Cutting a C₂₀H₁₂ hydrocarbon with two pentagons and three hexagons into fragments: lower bounds in the Hubbard model

The molecule is C₂₀H₁₂, with the SMILES C1=CC2=C3C=CC4=CC5=CC=CC=C5C4=C3C=CC2=C1. Its 20 carbons, numbered in that order, have one π orbital each, and the 24 bonds are 1–2–…–20, 1–20, 3–19, 4–16, 7–15 and 9–14. The Hamiltonian is H = −t Σ hᵢⱼ + U Σ nᵢ↑nᵢ↓, where hᵢⱼ = Σσ (c†ᵢσ cⱼσ + h.c.) hops along a bond. Here t = 1 and U = 8, so energies are in units of t.

We bound E₀, the lowest energy of this finite lattice model with 20 π electrons, using interacting pieces of at most six atoms.

Bounds are rounded outwards (lower ones down, upper ones up). Gaps and percentages come from the printed numbers.

From above, the best determinant found, with Sᶻ = 1, gives −5.409 and a matrix-product state of bond dimension 300 gives E₀ ≤ −7.255, with a hopping energy of −13.8. For a lower bound, put xᵢ = nᵢ − 1 and qᵢ = xᵢ²/2. Since Σxᵢ = 0, the on-site terms equal 8Σqᵢ, and any multiple μΣxᵢ can be subtracted. If H is cut into pieces, E₀ is at least the sum of their lowest eigenvalues, each taken over all electron numbers N and spins S (Anderson's bound).

Start with the bonds. Each term is shared equally among those of the 24 pieces that contain it. Here μ = 0. Like pieces share a row.

piece | how many | N, S | energy ≥
−h₁₂ + 4(q₁ + q₂) | 7 | 2, 0 | −0.82843
−h₂₃ + 4q₂ + (8/3)q₃ | 10 | 2, 0 | −0.93675
−h₃₄ + (8/3)(q₃ + q₄) | 7 | 2, 0 | −1.07037

So E₀ ≥ −7×0.82843 − 10×0.93675 − 7×1.07037 = −22.65910. The pieces' ground states disagree: ⟨q₃⟩ is 0.090 in {2, 3} but 0.111 in {3, 19} (the trial state has 0.044). Moving a little of a term to the piece where it contributes the higher energy raises the sum.

The next table tunes the shares, then adds a free-electron piece that spans the whole graph (its minimum is −Σ|one-electron levels|), and then lets overlapping pieces trade terms Sᵢ·Sⱼ, xᵢxⱼ and longer hops that cancel in the sum. Each entry has its own tuned μ.

pieces | how many | atoms in each | equal | tuned | free piece | trades | gap/hopping energy | seconds
bonds | 24 | 2 | −22.66 | −22.49 | −19.68 | −19.68 | 90% | 8.7
stars (an atom and its neighbours) | 20 | 3–4 | −12.50 | −9.74 | −9.74 | −9.65 | 17% | 10
connected triples | 36 | 3 | −14.04 | −11.79 | −11.79 | −11.76 | 33% | 18
pentagons and hexagons | 5 | 5–6 | −10.40 | −10.28 | −10.28 | −10.26 | 22% | 9.1
connected sets of four | 63 | 4 | −13.60 | −9.37 | −9.37 | −8.82 | 11% | 260
bonds with all their neighbours | 24 | 4–6 | −11.82 | −8.84 | −8.84 | −8.28 | 7.4% | 130

For the bonds with all their neighbours, the three steps remove 65%, 0% and 12% of the equal shares' gap. The stars end above the pentagons and hexagons, although the latter have up to six atoms.

Here is a whole certificate on the pentagons and hexagons, with the shares from the column “tuned” rounded. Here μ = 0. A piece's slack is its mean in the trial state less its bound.

piece | copies | N, S | energy ≥ | slack
−(h₁₂ + h₁,₂₀ + h₂₃ + h₁₉,₂₀) − 0.6h₃,₁₉ + 8(q₁ + q₂ + q₂₀) + 2.6q₃ + 3.8q₁₉ | 1 | 5, 1/2 | −1.764 | 0.365
−(h₃₄ + h₁₆,₁₇ + h₁₇,₁₈ + h₁₈,₁₉) − 0.4h₃,₁₉ − 0.5h₄,₁₆ + 5.4q₃ + 5.1q₄ + 2.3q₁₆ + 8(q₁₇ + q₁₈) + 4.2q₁₉ | 1 | 6, 0 | −2.251 | 0.784
−(h₄₅ + h₅₆ + h₆₇ + h₁₅,₁₆) − 0.5h₄,₁₆ − 0.4h₇,₁₅ + 2.9q₄ + 8(q₅ + q₆) + 4.5q₇ + 4q₁₅ + 5.7q₁₆ | 1 | 6, 0 | −2.246 | 0.812
−(h₇₈ + h₈₉ + h₁₄,₁₅) − 0.6h₇,₁₅ − 0.7h₉,₁₄ + 3.5q₇ + 8q₈ + 3.7q₉ + 6q₁₄ + 4q₁₅ − 0.1x₉ | 1 | 5, 1/2 | −1.860 | 0.772
−(h₉,₁₀ + h₁₀,₁₁ + h₁₁,₁₂ + h₁₂,₁₃ + h₁₃,₁₄) − 0.3h₉,₁₄ + 4.3q₉ + 8(q₁₀ + q₁₁ + q₁₂ + q₁₃) + 2q₁₄ + 0.1x₉ | 1 | 6, 0 | −2.159 | 0.291

So E₀ ≥ −1.764 − 2.251 − 2.246 − 1.860 − 2.159 = −10.280. The slacks add up to 3.024, which is this certificate's gap up to rounding, and 27% of that lies in the piece on {4, 5, 6, 7, 15, 16}. The best entry in the table of all the cuts gives −8.28 ≤ E₀ ≤ −7.255.